Certifying the spin gap of a C₁₂H₁₂ non-Kekulé diradical with one hexagon in the Hubbard model

The molecule is C₁₂H₁₂, with the SMILES [CH2]C(=C)C=C([CH2])c1ccccc1. Its 12 carbons, numbered in that order, have one π orbital each, and the 12 bonds are 1–2–3, 4–5–6, 7–8–9–10–11–12, 2–4, 5–7 and 7–12. The Hamiltonian is H = −t Σ hᵢⱼ + U Σ nᵢ↑nᵢ↓, where hᵢⱼ = Σσ (c†ᵢσ cⱼσ + h.c.) hops along a bond. Here t = 1 and U = 2, so energies are in units of t.

For 12 π electrons in this finite lattice model, E(S) is the lowest energy with total spin S. Which spin lies lowest, and by how much?

Bounds are rounded outwards (lower ones down, upper ones up). Gaps and ratios come from the rounded numbers.

The Hückel levels are ±2.236, ±1.848, ±1.414, ±1, ±0.765 and 0 (twice), so 12 free electrons leave an open shell, with two in the two orbitals at 0. That level is spanned by |1⟩ − |3⟩ and |1⟩ − |4⟩ + |6⟩. Atoms 1, 3, 4, 6, 7, 9 and 11 form one sublattice, against five in the other, so Lieb's theorem gives S = 1, but not the size of the gap. The table has the first four of the seven possible spins.

S | multiplets | free electrons | E(S) ≤ (Lanczos vector)
0 | 226,512 | −14.53 | −9.659
1 | 382,239 | −14.53 | −9.853
2 | 196,625 | −13.00 | −8.789
3 | 44,044 | −11.00 | −7.376

The trial states suggest Δ = E(0) − E(1) ≈ 0.194, but a positive lower bound on Δ needs a lower bound on E(0) above −9.853. We minimize ⟨H⟩ over moments for which ⟨A†B⟩ is a positive semidefinite matrix, and verify the dual solution in interval arithmetic. The sector enters as ⟨A†Z⟩ = 0 for Z = Σnᵢ − 12 and the total Sᶻ − S and S⁺, which annihilate a multiplet's top state. Moments are averaged over particle–hole conjugation and the four permutations of the atoms that preserve H. Rung 0 draws A and B from 1, cᵢσ, nᵢ, nᵢ↑nᵢ↓, cᵢ↑cᵢ↓ and the spins Sᵢ, and each later rung adds a family, all together with adjoints, spin-rotated images and i ↔ j.

rung | added | moments | seconds | E(0) ≥ | E(1) ≥ | Δ ≥ | Δ ≤
0 | – | 190 and 335 | 0.3 | −14.527 | −14.527 | −4.674 | 4.868
1 | nᵢ↓cᵢ↑ on the 12 atoms | 246 and 452 | 0.4 | −10.476 | −10.249 | −0.623 | 0.590
2 | Sᶻᵢcⱼ↑ + S⁻ᵢcⱼ↓ on the 12 bonds | 430 and 851 | 1.2 | −10.084 | −10.014 | −0.231 | 0.355
3 | Sᶻᵢcₖ↑ + S⁻ᵢcₖ↓ on the 15 pairs i, k two bonds apart | 809 and 1663 | 5.6 | −9.953 | −9.952 | −0.100 | 0.293
4 | nᵢcⱼ↑ on the 12 bonds | 1192 and 2485 | 18 | −9.943 | −9.942 | −0.090 | 0.283
5 | c†ⱼ↓cᵢ↑cᵢ↓ on the 12 bonds | 1669 and 3495 | 34 | −9.883 | −9.908 | −0.030 | 0.249
6 | c†ᵢσ cⱼσ′ and cᵢσ cⱼσ′ on the 12 bonds | 1857 and 3906 | 47 | −9.866 | −9.907 | −0.013 | 0.248

No rung proves Δ > 0: the last leaves 0.207 between the bounds on E(0), which is 1.1 times the expected gap. The differences of each rung's two lower bounds, −0.227, −0.070, −0.001, −0.001, 0.025 and 0.041 from rung 1 on, are only estimates, and rungs 1, 2, 3 and 4 have the sign opposite to the trial states'.

Fixing Sᶻ = 0 alone could never prove this order, since the triplet has such a component too. At rung 3 the bound with no condition on the spin is −9.984, against −9.953 for S = 0.

Some uncertified moments at rung 6, beside the symmetry-averaged trial states', are:

moment | S = 0, optimum | S = 0, trial | S = 1, optimum | S = 1, trial
⟨Sᶻ₁⟩ | 0.000 | 0.000 | 0.337 | 0.343
⟨Sᶻ₂⟩ | 0.000 | 0.000 | −0.082 | −0.088
⟨Sᶻ₄⟩ | 0.000 | 0.000 | 0.229 | 0.244
⟨Sᶻ₅⟩ | 0.000 | 0.000 | −0.057 | −0.065
⟨Sᶻ₆⟩ | 0.000 | 0.000 | 0.231 | 0.239
⟨Sᶻ₇⟩ | 0.000 | 0.000 | 0.012 | 0.012
⟨Sᶻ₈⟩ | 0.000 | 0.000 | −0.007 | −0.013
⟨Sᶻ₉⟩ | 0.000 | 0.000 | 0.006 | 0.005
⟨h₁₂⟩ | 1.108 | 1.252 | 1.124 | 1.131
⟨h₂₄⟩ | 0.962 | 0.575 | 0.953 | 0.941
⟨h₄₅⟩ | 1.113 | 1.312 | 1.061 | 1.057
⟨h₅₆⟩ | 1.224 | 1.047 | 1.302 | 1.326
⟨h₅₇⟩ | 0.748 | 0.706 | 0.723 | 0.693
⟨h₇₈⟩ | 1.167 | 1.182 | 1.173 | 1.187
⟨h₈₉⟩ | 1.271 | 1.280 | 1.270 | 1.279
⟨h₉,₁₀⟩ | 1.238 | 1.252 | 1.246 | 1.253
electrons per orbital at −1.000 | 1.922 | 1.934 | 1.922 | 1.935
electrons per orbital at −0.765 | 1.878 | 1.883 | 1.882 | 1.904
electrons per orbital at 0.000 | 1.000 | 1.000 | 1.000 | 1.000
electrons per orbital at 0.765 | 0.122 | 0.117 | 0.118 | 0.096

For other values of U the first rungs give these lower bounds on Δ.

U | E(1) ≤ | E(0) ≤ | difference | rung 1 | rung 2 | rung 3 | rung 4
1 | −11.987 | −11.846 | 0.141 | −0.287 | −0.094 | −0.036 | −0.028
4 | −6.767 | −6.575 | 0.192 | −1.146 | −0.473 | −0.214 | −0.202
8 | −3.836 | −3.710 | 0.126 | −1.264 | −0.507 | −0.194 | −0.186
16 | −1.993 | −1.925 | 0.068 | −0.862 | −0.312 | −0.084 | −0.080